Building a superpotential for a sum of two powers, one function at a time

In the continuum in three dimensions, H = −∇² + V(r) (ħ = 1, mass ½), with V(r) = r² + 0.2√r. Bound the lowest level E with ℓ = 0 and with ℓ = 1 by factorizing H. Errors are relative to the kinetic energy.

Bounds are rounded outwards (lower ones down, upper ones up). Errors come from the printed numbers, unless stated otherwise.

For ℓ = 0 and any φ(r), let A = d/dr − 1/r + φ. On reduced radial functions H = A†A + L, where L = V + φ′ + 2φ/r − φ², so E ≥ inf L (Barta), as A†A ≥ 0. If the solution of Au = 0 has a finite norm and energy, it gives the upper bound ⟨L⟩. Maximizing inf L is a convex problem. Of 34 candidate terms, each step adds the one that does best and can be rounded and proved in interval arithmetic, with near ties going to the shorter formula. A few of the others, picked by rank, are compared with it, using unrounded and uncertified optima. The tables give each step's bounds, L at a few radii, and the time to round and prove the lower bound. Errors are measured from the middle of the node count's interval.

1. Alone, r/√(25 + r²) leaves an error of 3.7%. Using r/(25 + r²) instead would make it 1.8 times as large, and using r e^(−0.04r²) instead would make it 1.9 times as large. With φ = 5.25r/√(25 + r²), L = 0.2√r + r² + 15.75/√(25 + r²) − 27.5625r²/(25 + r²) − 5.25r²/(25 + r²)^(3/2) ≥ 3.15, tightest at r ≈ 0 and 1.4. Here u = r exp(−5.25√(25 + r²)).
2. Adding 1/r removes 25% of the error. That gain would be 101% as large with r e^(−25r²) (a longer formula, which leaves nearly the same error), 96% with a constant and 17% with r. With φ = 5.15r/√(25 + r²) + 0.0002/r, L = 0.00019996/r² + 0.2√r + r² + 15.44794/√(25 + r²) − 26.5225r²/(25 + r²) − 5.15r²/(25 + r²)^(3/2) ≥ 3.164, tightest at r ≈ 1.2. Here u = r^(0.9998) exp(−5.15√(25 + r²)).
3. Adding r e^(−0.04r²) removes 89% of the error. That gain would be 97% as large with r, 26% with √(0.2 + r) and 13% with 1/√r. With φ = 9.1r/√(25 + r²) + 0.005/r − 0.7976r e^(−0.04r²), L = 0.004975/r² + 0.2√r + r² − 2.384824e^(−0.04r²) + 0.063808r²e^(−0.04r²) + 27.209/√(25 + r²) − 0.63616576r²e^(−0.08r²) + 14.51632r²e^(−0.04r²)/√(25 + r²) − 82.81r²/(25 + r²) − 9.1r²/(25 + r²)^(3/2) ≥ 3.2021, tightest at r ≈ 0.50 and 1.6.
4. Adding r/(0.25 + r²) removes 77% of the error. That gain would be 95% as large with r e^(−2r). With φ = 9.23r/√(25 + r²) + 0.00013/r − 0.8261r e^(−0.04r²) + 0.0064r/(0.25 + r²), φ′ = 230.75/(25 + r²)^(3/2) − 0.00013/r² + 0.033044(2r² − 25)e^(−0.04r²) − 0.0256(1 + 2r)(2r − 1)/(1 + 4r²)² and L ≥ 3.2058, tightest at r ≈ 0.59 and 1.4.

A validated node count gives 3.20693165 < E < 3.20693167, with a kinetic energy near 1.53.
step | lower | error | upper | error | L(0.2) | L(0.62) | L(1.1) | L(1.6) | L(3) | time
1 | 3.15 | 3.7% | 3.2082 | 0.083% | 3.231 | 3.235 | 3.176 | 3.160 | 4.513 | 10 ms
2 | 3.164 | 2.8% | 3.2098 | 0.19% | 3.178 | 3.191 | 3.166 | 3.201 | 4.741 | 30 ms
3 | 3.2021 | 0.32% | 3.206953 | 0.0014% | 3.2681 | 3.2031 | 3.2050 | 3.2023 | 3.2618 | 40 ms
4 | 3.2058 | 0.074% | 3.20693255 | 0.000058% | 3.2081 | 3.2060 | 3.2065 | 3.2062 | 3.2312 | 0.1 s

Refitting without one term multiplies the final unrounded error by 87 (r/√(25 + r²)), 6.0 (1/r), 38 (r e^(−0.04r²)) and 4.7 (r/(0.25 + r²)). At step 4 the dual optimum (uncertified), the lowest-energy distribution that these terms can't rule out, puts probabilities 0.008, 0.377, 0.612 and 0.003 at r ≈ 0.113, 0.588, 1.45 and 4.20. Its ⟨r⟩ ≈ 1.12 and ⟨V⟩ ≈ 1.68 compare with the true 1.12 and 1.68.

For ℓ = 1, L = V + φ′ + 4φ/r − φ².

1. Alone, r/√(25 + r²) leaves an error of 3.2%. Using r/(25 + r²) instead would make it 2.1 times as large, and using r e^(−0.04r²) instead would make it 2.3 times as large. With φ = 5.2r/√(25 + r²), L = 0.2√r + r² + 26/√(25 + r²) − 27.04r²/(25 + r²) − 5.2r²/(25 + r²)^(3/2) ≥ 5.16, tightest at r ≈ 1.5. Here u = r² exp(−5.2√(25 + r²)).
2. Adding r e^(−0.04r²) removes 49% of the error. That gain would be 94% as large with r. With φ = 8r/√(25 + r²) − 0.56r e^(−0.04r²), L = 0.2√r + r² − 2.8e^(−0.04r²) + 0.0448r²e^(−0.04r²) + 40/√(25 + r²) − 0.3136r²e^(−0.08r²) + 8.96r²e^(−0.04r²)/√(25 + r²) − 64r²/(25 + r²) − 8r²/(25 + r²)^(3/2) ≥ 5.2, tightest at r ≈ 0 and 1.9. Here u = r² exp(−8√(25 + r²) − 7e^(−0.04r²)).
3. Adding e^(−2r) removes 95% of the error. That gain would be 99% as large with 1/r. With φ = 9.23r/√(25 + r²) − 0.8266r e^(−0.04r²) + 0.01e^(−2r), φ′ = 230.75/(25 + r²)^(3/2) + 0.033064(2r² − 25)e^(−0.04r²) − 0.02e^(−2r) and L ≥ 5.2395, tightest at r ≈ 1.6.

A validated node count gives 5.24159609 < E < 5.24159610, with a kinetic energy near 2.53.
step | lower | error | upper | error | L(0.4) | L(0.99) | L(1.5) | L(2) | L(3) | time
1 | 5.16 | 3.2% | 5.2479 | 0.25% | 5.291 | 5.221 | 5.161 | 5.248 | 6.412 | 10 ms
2 | 5.2 | 1.6% | 5.24183 | 0.0092% | 5.303 | 5.275 | 5.220 | 5.205 | 5.505 | 30 ms
3 | 5.2395 | 0.083% | 5.2415980 | 0.000075% | 5.2455 | 5.2415 | 5.2397 | 5.2420 | 5.2611 | 70 ms

These factorizations alone put the excitation energy between 2.0325 and 2.0358.